The best shape of cluster for the extended Hubbard model on the square lattice at n = 1/3

Spin-½ electrons move on an infinite two-dimensional lattice. The bond vectors, in the lattice basis, are (1,0), (0,1). Each site has four bonds.

  H = Σ_bonds [−t T_ij + V n_i n_j] + Σ_sites U d_i,

with T_ij = Σ_σ (c†_iσ c_jσ + h.c.), n_i = n_i↑ + n_i↓ and d_i = n_i↑ n_i↓. Here t = 1, V = 1 and U = 3. There are n = 1/3 electrons per site, and e is the ground-state energy per site.

Which of these clusters of four sites gives the highest lower bound on e? Sites are named by position, so 10 is the site at (1,0).
  (a) 01 02 10 11
  (b) 00 01 02 11
  (c) 00 01 10 11

Bounds are rounded outwards (lower ones down, upper ones up). Gaps come from the printed numbers.

Averaging a ground state over the lattice's symmetries keeps its energy and gives equivalent terms equal means. So if a cluster operator h has the same total coefficient, for each type of term, as one cell of H − μ Σ n_i, then e − (1/3)μ = ⟨h⟩, which is at least the lowest level λ of h over all sectors of particle number and Sᶻ. Each bound has its own best μ, and a cluster's means refer to a mixture of the lowest states of h with the right density. A cell has two bonds, so with the sites numbered as listed, equal weights are:
cluster | bonds | shape | weight of a bond | of a site
(a) | 12 14 34 | path | 2/3 | 1/4
(b) | 12 23 24 | star | 2/3 | 1/4
(c) | 12 13 24 34 | 4-ring | 1/2 | 1/4

Upper bounds come from trial states. Uncorrelated sites, filled at random so as to minimize just the on-site terms, have energy 2/9. A Hartree–Fock state with no appreciable local spins and about equal densities on all sites gives e ≤ −0.7723. Separate strips holding 7/8 of the bonds, in matrix-product states of bond dimension 50, give e ≤ −0.7182. A gap is the distance from a lower bound to −0.7723, relative to the energy 2/9 + 0.7723 ≈ 0.9945 gained over the uncorrelated sites.

Each bound is at its best μ. N lists the particle numbers in one optimal mixture, with uncertified probabilities.
cluster | equal weights | optimized weights | gap | N | seconds
(a) | −1.2845 | −1.2179 | 45% | 1 (0.67), 2 (0.33) | <0.1
(b) | −1.3565 | −1.2037 | 43% | 1 (0.67), 2 (0.33) | <0.1
(c) | −1.2002 | −1.2002 | 43% | 1 (0.67), 2 (0.33) | <0.1

Cluster (c) is best either way. Here a cluster with more bonds always gives the better optimized bound. Reweighting helps (b) most, by 0.1528.

The weights of (a), at μ = −2.51, round to
  h = −1.16(T_12 + T_34)/2 − 0.84 T_14 + 2.22(d_1 + d_4)/2 + 0.78(d_2 + d_3)/2 + 1.16(n_1 n_2 + n_3 n_4)/2 + 0.84 n_1 n_4 + 1.9(n_1 + n_4)/2 + 0.61(n_2 + n_3)/2.
With 0, 1, 2, … electrons the lowest levels are about 0.00, −0.381, −0.382, 0.10, 0.73, 2.71, 5.30, 10.20, 16.02. The proved minimum gives e ≥ −0.3822 − 2.51 × 1/3 ≥ −1.2189. A separate certificate, not shown, has less rounded coefficients, and its own minimum over all particle numbers gives −1.2179.

The weights of (b), at μ = −2.37, round to
  h = −2(T_12 + T_23 + T_24)/3 + 1.47(d_1 + d_3 + d_4)/3 + 1.53 d_2 + 2(n_1 n_2 + n_2 n_3 + n_2 n_4)/3 + 0.99(n_1 + n_3 + n_4)/3 + 1.38 n_2.
The levels are about 0.00, −0.413, −0.414, 0.25, 0.96, 1.91, 2.82, 8.56, 15.74. The proved minimum gives e ≥ −0.4140 − 2.37 × 1/3 = −1.2040. A separate certificate with less rounded coefficients gives −1.2037.

For (c) the weights, at μ = −2.4, round to
  h = −2(T_12 + T_13 + T_24 + T_34)/4 + 3(d_1 + d_2 + d_3 + d_4)/4 + 2(n_1 n_2 + n_1 n_3 + n_2 n_4 + n_3 n_4)/4 + 2.4(n_1 + n_2 + n_3 + n_4)/4.
The levels are about 0.00, −0.400, −0.400, 0.87, 2.46, 4.82, 7.50, 11.45, 15.80. The proved minimum gives e ≥ −0.4005 − 2.4 × 1/3 = −1.2005. A separate certificate with less rounded coefficients gives −1.2002.

The gap 0.4279 of (c) splits among the terms of H by the difference of their uncertified means:
term | coefficient per site | mean in the bound | in the best trial state | part of the gap
T_ij | −2 | 0.660 | 0.507 | 0.306
d_i | 3 | 0.014 | 0.028 | 0.042
n_i n_j | 2 | 0.039 | 0.079 | 0.080

Two shapes can share H, each adding its own λ. Pairing (c) with (a) or (b) gains nothing at this precision.

Result: −1.2002 ≤ e ≤ −0.7723, a gap of 43%. The lower bound comes from the separate certificate for cluster (c).

With U and V tripled, the optimized bounds become (a) −1.1186, (b) −1.0328 and (c) −1.0124, so the lead is unchanged.